A wire network of four cells at flux 3/8 per square

· 1 1 ·
1 1 1 ·
1 2 2 3
· 2 4 ·

Equal digits mark the unit squares of one cell, and thin wires follow the cells' outlines. With f = 3/8 flux quanta per square, bound the lowest eigenvalue λ of (−i d/ds − a)², where a is the vector potential along a wire and junctions are Kirchhoff. In a superconductor, λ sets the Little–Parks shift of Tc.

Bounds are rounded outwards (lower ones down, upper ones up). Percentages come from the printed bounds.

From the picture's lower left corner, the junctions are at A(3, 2), B(1, 1), C(3, 1), D(2, 0). A ring of length P whose flux is δ from an integer costs at least (2πδ/P)². Share out each wire's kinetic energy among rings:

cells enclosed | wires | P | flux | level | share | share×level ≥
1 | AB AB′ | 12 | 9/4 | π²/576 | 1/3 | 0.0057
3 | AC AC′ | 4 | 3/8 | 9π²/256 | 1/6 | 0.0578
4 | CD CD′ | 4 | 3/8 | 9π²/256 | 1/6 | 0.0578
1, 2 | AB′ AC BD CD′ | 14 | 27/8 | 9π²/3136 | 2/3 | 0.0188
2, 4 | AB AC BD CD | 8 | 3/2 | π²/64 | 1/6 | 0.0257

No wire's shares may exceed 1 in all, and each wire collects share×level from every ring through it. The phase θ is for later.

wire | cells beside it | ℓ | θ = 2πf∫x dy | share used | cost per probability
AB | 1, 2 | 3 | −3π/4 | 1/2 | 0.0057 + 0.0257 = 0.0314
AB′ | 1 | 9 | 15π/4 | 1 | 0.0057 + 0.0188 = 0.0245
AC | 2, 3 | 1 | −9π/4 | 1 | 0.0578 + 0.0188 + 0.0257 = 0.1023
AC′ | 3 | 3 | −3π | 1/6 | 0.0578
BD | 2 | 2 | −3π/4 | 5/6 | 0.0188 + 0.0257 = 0.0445
CD | 4 | 2 | −9π/4 | 1/3 | 0.0578 + 0.0257 = 0.0835
CD′ | 2, 4 | 2 | −3π/2 | 5/6 | 0.0578 + 0.0188 = 0.0766

The cheapest wire bounds the whole, so λ ≥ 0.0245, set by AB′. From above, London's trial state has constant modulus. If its phase winds (2, 1, 0, 0) times around the cells, its loop currents 2πj obey Kirchhoff's equations, with lengths as resistances and winding − flux as the source:

12j₁ − 3j₂ = 2 − 9/4
−3j₁ + 8j₂ − j₃ − 2j₄ = 1 − 9/8
−j₂ + 4j₃ = −3/8
−2j₂ + 4j₄ = −3/8

Thus j = (−31, −60, −87, −102)/768, and Σj×(right side) = 689/6144. Times 4π², over the total length 22, this gives λ ≤ 0.2013. The windings (2, 2, 0, 0) give the next-lowest value, 0.2200.

Solving on each wire gives an exact count. The levels below k² number Σ⌊kℓ/π⌋ plus the negative pivots of the Hermitian matrix with diagonal Σ cot kℓ and off-diagonals −Σexp(iθ)/sin kℓ.

Here every kℓ is below π, so only the pivots count.

k | pivots, A to D | count
0.2625 | 4.70, 0.855, 4.28, 0.0062 | 0
0.2626 | 4.70, 0.850, 4.26, −0.033 | 1

The count gives 0.068906 ≤ λ ≤ 0.068959. The rings reach 36% of that upper bound, and London's exceeds it by 192%.

The three methods at this and other fields:

flux f | rings' bound, best shares | λ | London's bound | windings
1/12 | 0.0273 | 0.0493 to 0.0494 | 0.0542 | (1, 0, 0, 0)
1/6 | 0.0272 | 0.0486 to 0.0487 | 0.0670 | (1, 1, 0, 0)
1/4 | 0.0429 | 0.0797 to 0.0798 | 0.0947 | (1, 1, 0, 0)
1/3 | 0.0166 | 0.0529 to 0.0530 | 0.119 | (2, 1, 0, 0)
3/8 | 0.0263 | 0.068906 to 0.068959 | 0.202 | (2, 1, 0, 0)
5/12 | 0.0461 | 0.0811 to 0.0812 | 0.223 | (2, 2, 0, 0)
1/2 | 0.0374 | 0.0583 to 0.0584 | 0.229 | (3, 2, 0, 0)